A one-dimensional mixture of three Bose gases with contact repulsion

Spinless particles fill an infinite line, with ħ = 1, total density 1 and pair potentials λc δ(x − x′). We bound the ground-state energy per particle, E, at λ = 0.05, 0.1, 0.5 and 2.

Species | Density | Mass | c with A | c with B | c with C
A (boson) | 0.3 | 1 | 4 | 3 | 0
B (boson) | 0.6 | 4 | 3 | 4 | 1
C (boson) | 0.1 | 1 | 0 | 1 | 2

Bounds on E and e(γ) are rounded outwards (lower ones down, upper ones up). Gaps come from the printed numbers.

A Lieb–Liniger gas of density n, inverse mass μ and coupling g has the energy density μn³e(γ)/2, with γ = g/(μn). Here e rises from γ at weak coupling to π²/3, and is enclosed from its integral equation, at the unrounded γ. The lowest state of any symmetry is bosonic, so this is a lower bound for any set of species that share μ and g. Split H into such pieces, where the μ's of those that hold a species add to at most its 1/mass, and the g's of those that hold a pair to at most its λc. The pieces' energies add to a lower bound.

λ | Piece | n | μ | g | γ | e(γ) ≥ | Energy
0.05 | AB | 0.9 | 0.2 | 0.15 | 0.833 | 0.5547 | 0.04044
0.05 | BC | 0.7 | 0.0494 | 0.05 | 1.45 | 0.8400 | 0.00712
0.05 | A | 0.3 | 0.8 | 0.05 | 0.208 | 0.1707 | 0.00184
0.05 | C | 0.1 | 0.9506 | 0.05 | 0.526 | 0.3818 | 0.00018
So E ≥ 0.0495.
0.1 | AB | 0.9 | 0.2 | 0.3 | 1.67 | 0.9283 | 0.06767
0.1 | BC | 0.7 | 0.047 | 0.1 | 3.04 | 1.362 | 0.01098
0.1 | A | 0.3 | 0.8 | 0.1 | 0.417 | 0.3136 | 0.00339
0.1 | C | 0.1 | 0.953 | 0.1 | 1.05 | 0.6630 | 0.00032
So E ≥ 0.0823.
0.5 | AB | 0.9 | 0.23 | 1.5 | 7.25 | 2.069 | 0.1735
0.5 | BC | 0.7 | 0.0185 | 0.5 | 38.6 | 2.974 | 0.0094
0.5 | A | 0.3 | 0.77 | 0.5 | 2.16 | 1.106 | 0.0115
0.5 | C | 0.1 | 0.9815 | 0.5 | 5.09 | 1.784 | 0.0009
So E ≥ 0.195.
2 | AB | 0.9 | 0.25 | 6 | 26.7 | 2.849 | 0.2596
2 | A | 0.3 | 0.75 | 2 | 8.89 | 2.225 | 0.0225
2 | C | 0.1 | 1 | 4 | 40.0 | 2.984 | 0.0015
So E ≥ 0.283. Unused coupling: BB 2, BC 2.

From above, a group of species shares one Lieb–Liniger wavefunction, with μ averaged over its particles and g over its pairs. Groups that overlap are independent, and add the mean field λc n n′ for each two of their species. Separate domains divide the line; n is then the density inside one, and its energy is weighted by its share.

λ | Group | Domain (share) | n | μ | g | γ | e(γ) ≤ | Energy
0.05 | AB | 1 (1) | 0.9 | 0.5 | 8/45 | 0.395 | 0.2998 | 0.05464
0.05 | C | 1 (1) | 0.1 | 1 | 0.1 | 1.00 | 0.6393 | 0.00032
Mean field adds 0.00300, so E ≤ 0.0580.
0.1 | A | 1 (0.36) | 5/6 | 1 | 0.4 | 0.480 | 0.3537 | 0.03684
0.1 | C | 1 (0.36) | 5/18 | 1 | 0.2 | 0.720 | 0.4939 | 0.00191
0.1 | B | 2 (0.64) | 15/16 | 0.25 | 0.4 | 1.71 | 0.9438 | 0.06221
So E ≤ 0.1010.
0.5 | A | 1 (0.39) | 10/13 | 1 | 2 | 2.60 | 1.242 | 0.1102
0.5 | C | 1 (0.39) | 10/39 | 1 | 1 | 3.90 | 1.564 | 0.0051
0.5 | B | 2 (0.61) | 60/61 | 0.25 | 2 | 8.13 | 2.159 | 0.1567
So E ≤ 0.272.
2 | A | 1 (0.42) | 5/7 | 1 | 8 | 11.2 | 2.390 | 0.1829
2 | C | 1 (0.42) | 5/21 | 1 | 4 | 16.8 | 2.636 | 0.0075
2 | B | 2 (0.58) | 30/29 | 0.25 | 8 | 30.9 | 2.905 | 0.2332
So E ≤ 0.424.

Method | λ = 0.05 | λ = 0.1 | λ = 0.5 | λ = 2
E ≥, pieces of one species (0.03 s per λ) | 0.0279 | 0.0452 | 0.095 | 0.122
E ≥, pieces of up to two species (0.04 s) | 0.0495 | 0.0823 | 0.195 | 0.283
E ≥, pieces of up to three species (0.05 s) | 0.0495 | 0.0823 | 0.195 | 0.283
E ≤, all independent | 0.0580 | 0.1053 | 0.396 | 1.323
E ≤, one group | 0.0601 | 0.1089 | 0.353 | 0.654
E ≤, all apart | 0.0689 | 0.1204 | 0.345 | 0.582
E ≤, best grouping | 0.0580 | 0.1010 | 0.272 | 0.424
best gap/upper bound | 15% | 19% | 28% | 33%